The ground-state spin of Ni₆Cr₅ as a triangulated polyhedron with 11 vertices

Sites 1, 4, 8, 9, 10 are Cr³⁺ (s = 3/2); sites 2, 3, 5, 6, 7, 11 are Ni²⁺ (s = 1). H = Σ J Sᵢ·Sⱼ over 27 bonds (model values, cm⁻¹):
J = 20 on 1–2, 1–6, 1–7, 2–3, 2–4, 2–10, 3–4, 4–6, 5–6, 5–8, 6–8, 7–8, 7–10, 7–11, 10–11
J = 12 on 4–9, 8–9, 9–10
J = 8 on 3–9, 3–10, 4–5, 5–9, 8–11, 9–11
J = 4 on 2–6, 2–7, 6–7
Without diagonalizing, which total spin from 1/2 to 27/2 has the least energy E(S)? M is the total Sᶻ.

Bounds, including those in the coupled state's steps, are rounded outwards (lower ones down, upper ones up). Differences and the percentage come from the printed bounds.

Lieb–Mattis fails on the loop 1–2–6–1, with its 3 antiferromagnetic bonds. A best collinear state turns 2, 3, 5, 6, 7, 9, 11 down and frustrates 9 bonds, for an energy −585 + 2×108 = −369 and |M| = 3/2.

S(A) sums the spins on the sites A, and a ⊗ b → c gives the sizes of two spins and of their sum. In a coupled state Sᵢ acts as gᵢS(A) (projection theorem), with g = 1 at first. Joining A to B adds the energy K times the product S(A)·S(B), where K = Σ J gᵢgⱼ over the bonds between them:
  Align S(2,7,9,11) to 9/2: g = 2/9 for s = 1 and 1/3 for s = 3/2, inner bonds 4×1 + 20×1 + 8×1.5 = 36.
  S(2,7,9,11) with S₁₀, 9/2 ⊗ 3/2 → 3: product (12 − 24.75 − 3.75)/2 = −8.25, K = 3×20×(2/9) + 12×(1/3) = 52/3, energy −143; g scales by (24.75 − 8.25)/12 = 11/8 and −3/8.
  S(2,7,9,10,11) with S₆, 3 ⊗ 1 → 4: product (20 − 12 − 2)/2 = 3, K = 2×4×(11/36) = 22/9, energy 22/3; g scales by (12 + 3)/20 = 3/4 and 1/4.
  S₁ with S(2,6,7,9,10,11), 3/2 ⊗ 4 → 5/2: product (8.75 − 3.75 − 20)/2 = −7.5, K = 2×20×(11/48) + 20×(1/4) = 85/6, energy −106.25; g scales by (3.75 − 7.5)/8.75 = −3/7 and 10/7.
  S(1,2,6,7,9,10,11) with S₅, 5/2 ⊗ 1 → 7/2: product (15.75 − 8.75 − 2)/2 = 2.5, K = 20×(5/14) + 8×(55/112) = 155/14, energy 775/28; g scales by (8.75 + 2.5)/15.75 = 5/7 and 2/7.
  S(1,2,5,6,7,9,10,11) with S₈, 7/2 ⊗ 3/2 → 2: product (6 − 15.75 − 3.75)/2 = −6.75, K = 20×(2/7) + 20×(25/98) + 20×(275/1176) + 12×(275/784) + 8×(275/1176) = 12685/588, energy < −145.618; g scales by (15.75 − 6.75)/6 = 3/2 and −1/2.
  S(1,2,5…11) with S₃, 2 ⊗ 1 → 3: product (12 − 6 − 2)/2 = 2, K = 20×(275/784) + 8×(825/1568) + 8×(−675/1568) = 1525/196, energy 1525/98; g scales by (6 + 2)/12 = 2/3 and 1/3.
  S(1,2,3,5…11) with S₄, 3 ⊗ 3/2 → 3/2: product (3.75 − 12 − 3.75)/2 = −6, K = 20×(275/1176) + 20×(1/3) + 8×(2/7) + 20×(25/98) + 12×(275/784) = 1927/84, energy −1927/14.
So min E ≤ 36 − 143 + 22/3 − 106.25 + 775/28 − 145.618 + 1525/98 − 1927/14 < −445.93, with S = 3/2. A matrix-product state certifies E(3/2) ≤ −464.46. Any sector with a lower bound above that is out.

Split H − 57M into solvable pieces, whose minima add up to a lower bound. M′ is a piece's own M:
  10 S₁·S₂ − 15M′ is least at 3/2 ⊗ 1 → 1/2: 10×(−2.5) − 15×(1/2) = −32.5; likewise S₁·S₆ and S₁·S₇
  4 S₂·S(1,10) is least at 1 ⊗ 3 → 2: 4×(−4) = −16; likewise S₆·S(1,4) and S₇·S(1,8)
  S₂·S(1,4,10) is least at 1 ⊗ 9/2 → 7/2: −5.5; likewise S₆·S(1,4,8) and S₇·S(1,8,10)
  6 S(2,3,4)² − 19M′ is least at spin 3/2: 6×3.75 − 19×(3/2) = −6; likewise S(5,6,8)² and S(7,10,11)²
  4 S(2,3,10)² − 12M′ is least at spin 1/2: 4×0.75 − 12×(1/2) = −3; likewise S(4,5,6)² and S(7,8,11)²
  1.5 S(2,4,6)² is least at spin 1/2: 1.5×0.75 = 1.125; likewise S(2,7,10)² and S(6,7,8)²
  4 S(3,4,9)² − 16M′ is least at spin 1: 4×2 − 16×1 = −8; likewise S(5,8,9)² and S(9,10,11)²
  0.5 S(1,2,6,7)² is least at spin 1/2: 0.5×0.75 = 0.375
  2 S(1,4)·S(2,6) − 4M′ is least at 3 ⊗ 2 → 1: 2×(−8) − 4×1 = −20; likewise S(1,8)·S(6,7) and S(1,10)·S(2,7)
  2 S(2,9)·S(4,10) − 3M′ is least at 5/2 ⊗ 3 → 1/2: 2×(−10) − 3×(1/2) = −21.5; likewise S(4,8)·S(6,9) and S(7,9)·S(8,10)
Bonds in several pieces get their full J: 10 + 4 + 2×2 + 2×1 = 20 on 1–2; 12 + 8 = 20 on 2–3, 3–4; 12 + 3 + 2×2 + 1 = 20 on 2–4; 3 + 1 = 4 on 2–6; 8 + 4 + 3 + 2×2 + 1 = 20 on 2–10; 8 + 2×2 = 12 on 4–9 (and bonds equivalent by symmetry). The pieces' fields total 3×15 + 3×4 = 57 on 1; 19 + 15 + 12 + 2×4 + 3 = 57 on 2, 6, 7; 19 + 16 + 12 = 47 on 3, 5, 11; 19 + 16 + 12 + 4 + 2×3 = 57 on 4, 8, 10; 3×16 + 3×3 = 57 on 9. The field missing on single spins costs at most 3×10×1 = 30. Subtract the squares' s(s+1) terms, 386.25. The sum is −3×32.5 − 3×16 − 3×5.5 − 3×6 − 3×3 + 3×1.125 − 3×8 + 0.375 − 3×20 − 3×21.5 − 30 − 386.25 = −750, so at M = S, E(S) ≥ −750 + 57S. That reaches −464.46 at S ≈ 5.01, and excludes S ≥ 11/2.

A moment bound minimizes ⟨H⟩ requiring only ⟨O†O⟩ ≥ 0 for spin polynomials O of a given degree, and that S² acts as S(S+1) in the moments used. Optimality adds two facts about a sector's lowest state: ⟨[H, Sᵢ·Sⱼ×Sₖ]⟩ = 0, and ⟨[O, [H, O]]⟩ ≥ 0 for O = Σ c Sᵢ·Sⱼ. Certified bounds on E(S) (costs are for S = 3/2), with a dash where one wasn't run:
S | multiplets | degree 1 (19 moments, <0.1 s) ≥ | degree 2 (533, 0.7 s) ≥ | + optimality (533, 1 s) ≥ | trial ≤
1/2 | 7872 | −656.79 | −471.07 | −470.27 | −464.08
3/2 | 13,825 | −661.24 | −470.11 | −469.00 | −464.46
5/2 | 16,670 | −652.39 | −455.19 | −453.98 | −447.94
7/2 | 16,313 | −632.09 | −429.68 | – | –
9/2 | 13,610 | −600.39 | −392.60 | – | –
The spins not listed are already excluded.

Degree 1 removes none; degree 2 removes S = 5/2, 7/2 and 9/2; optimality removes none. E(3/2) is enclosed to 4.54 cm⁻¹ (0.98% of 464.46). The bounds don't decide between S = 1/2 and 3/2. The trial energy for S = 1/2 is 0.38 cm⁻¹ above that for 3/2, and E(1/2) is enclosed to 6.19.

Uncertified mean ⟨Sᶻᵢ⟩ at M = S = 3/2 in the last relaxation (trial state in brackets): 0.10 (−0.31) on {1}, 0.03 (0.26) on {2,6,7}, 0.74 (0.77) on {3,5,11}, −0.32 (−0.57) on {4,8,10}, 0.07 (0.45) on {9}. Over all sites they add up to M, apart from rounding.